Cutting benzo[c]phenanthrene into fragments: lower bounds in the Hubbard model

The molecule is C₁₈H₁₂, with the SMILES c1ccc2c(c1)ccc1ccc3ccccc3c12. Its 18 carbons, numbered in that order, have one π orbital each, and the 21 bonds are 1–2–3–4–5–6, 7–8–…–18, 1–6, 4–18, 5–7, 9–18 and 12–17. The Hamiltonian is H = −t Σ hᵢⱼ + U Σ nᵢ↑nᵢ↓, where hᵢⱼ = Σσ (c†ᵢσ cⱼσ + h.c.) hops along a bond. Here t = 1 and U = 2, so energies are in units of t.

We bound E₀, the lowest energy of this finite lattice model with 18 π electrons, using interacting pieces of at most six atoms.

Bounds are rounded outwards (lower ones down, upper ones up), unless marked “about”. Gaps and percentages come from the printed numbers.

From above, the best determinant found gives −16.187 and a matrix-product state of bond dimension 200 gives E₀ ≤ −17.339, with a hopping energy of −24.0. For a lower bound, put xᵢ = nᵢ − 1 and qᵢ = xᵢ²/2. Since Σxᵢ = 0, the on-site terms equal 2Σqᵢ. If H is cut into pieces, E₀ is at least the sum of their lowest eigenvalues, each taken over all electron numbers N and spins S (Anderson's bound).

Start with the stars (an atom and its neighbours). Each term is shared equally among those of the 18 pieces that contain it. Like pieces share a row.

piece | how many | N, S | energy ≥
−(1/2)(h₁₂ + h₂₃) + (2/3)(q₁ + q₂ + q₃) | 4 | 3, 1/2 | −1.0513
−(1/2)(h₁₆ + h₅₆) + (2/3)(q₁ + q₆) + (1/2)q₅ | 8 | 3, 1/2 | −1.0743
−(1/2)(h₃₄ + h₄₅ + h₄,₁₈) + (2/3)q₃ + (1/2)(q₄ + q₅ + q₁₈) | 2 | 4, 1 | −1.4061
−(1/2)(h₄₅ + h₅₆ + h₅₇) + (1/2)(q₄ + q₅) + (2/3)(q₆ + q₇) | 3 | 4, 1 | −1.3877
−(1/2)(h₄,₁₈ + h₉,₁₈ + h₁₇,₁₈) + (1/2)(q₄ + q₉ + q₁₇ + q₁₈) | 1 | 4, 1 | −1.4242

So E₀ ≥ −4×1.0513 − 8×1.0743 − 2×1.4061 − 3×1.3877 − 1.4242 = −21.1991. The pieces' ground states disagree: ⟨h₃₄⟩ is 1.09 in {3, 4, 5, 18} but 1.41 in {2, 3, 4} (the symmetry-averaged trial state has 1.09), and ⟨q₄⟩ is 0.114 in {4, 9, 17, 18} but 0.220 in {3, 4, 5, 18} (the trial state has 0.197). Moving a little of a term to the piece where it contributes the higher energy raises the sum.

The next table tunes the shares, then adds a free-electron piece that spans the whole graph (its minimum is −Σ|one-electron levels|), and then lets overlapping pieces trade terms Sᵢ·Sⱼ, xᵢxⱼ and longer hops that cancel in the sum.

pieces | how many | atoms in each | equal | tuned | free piece | trades | gap/hopping energy | seconds
bonds | 21 | 2 | −33.98 | −33.96 | −22.98 | −22.98 | 24% | 2.3
stars | 18 | 3–4 | −21.20 | −19.67 | −19.57 | −19.55 | 9.2% | 1.9
connected triples | 30 | 3 | −23.27 | −22.06 | −20.31 | −20.26 | 12% | 5.6
hexagons | 4 | 6 | −20.71 | −20.68 | −19.22 | −18.99 | 6.9% | 5.1
connected sets of four | 50 | 4 | −23.60 | −19.50 | −19.37 | −18.53 | 5.0% | 30
bonds with all their neighbours | 21 | 4–6 | −21.34 | −19.38 | −19.25 | −18.09 | 3.1% | 35

For the bonds with all their neighbours, the three steps remove 49%, 3% and 29% of the equal shares' gap. The connected sets of four end above the hexagons, although the latter have up to six atoms. Without the free piece, the tuned bonds do worse than simply dropping U, which gives about −25.19.

Here is a whole certificate on the hexagons, with the shares from the column “trades” rounded. Copies are images under the twofold symmetry of H. A piece's slack is its mean in the symmetry-averaged trial state less its bound.

piece | copies | N, S | energy ≥ | slack
−(h₁₂ + h₁₆ + h₂₃) − 0.2(h₁₄ + h₂₅ + h₄₅) − 0.6(h₃₄ + h₅₆) + 2(q₁ + q₂ + q₃ + q₆) + 1.6q₄ + 1.3q₅ + 0.2x₄x₅ − 0.1S₄·S₅ | 2 | 6, 0 | −3.443 | 0.263
−0.2(h₄₅ + h₄,₁₈ + h₅₉ + h₉,₁₈) − 0.1h₄₈ − 0.6(h₅₇ + h₈₉) − h₇₈ + 0.4q₄ + 0.7q₅ + 2(q₇ + q₈) + q₉ + q₁₈ − 0.2x₄x₅ + 0.1S₄·S₅ | 2 | 6, 0 | −2.162 | 0.359
0.2(h₁₄ + h₂₅ + h₅₉ + h₉,₁₂ + h₁₂,₁₅ + h₁₄,₁₇) − 0.4(h₃₄ + h₅₆ + h₅₇ + h₈₉ + h₉,₁₀ + h₁₁,₁₂ + h₁₂,₁₃ + h₁₆,₁₇) − 0.6(h₄₅ + h₉,₁₈ + h₁₂,₁₇) + 0.1(h₄₈ + h₁₀,₁₇) − 0.8(h₄,₁₈ + h₁₇,₁₈) | 1 | free | −7.811 | 0.438

So E₀ ≥ −2×3.443 − 2×2.162 − 7.811 = −19.021. The slacks of all copies add up to 1.682, which is this certificate's gap, and 43% of that lies in the piece on {4, 5, 7, 8, 9, 18} and its image. The best entry in the table of all the cuts gives −18.09 ≤ E₀ ≤ −17.339.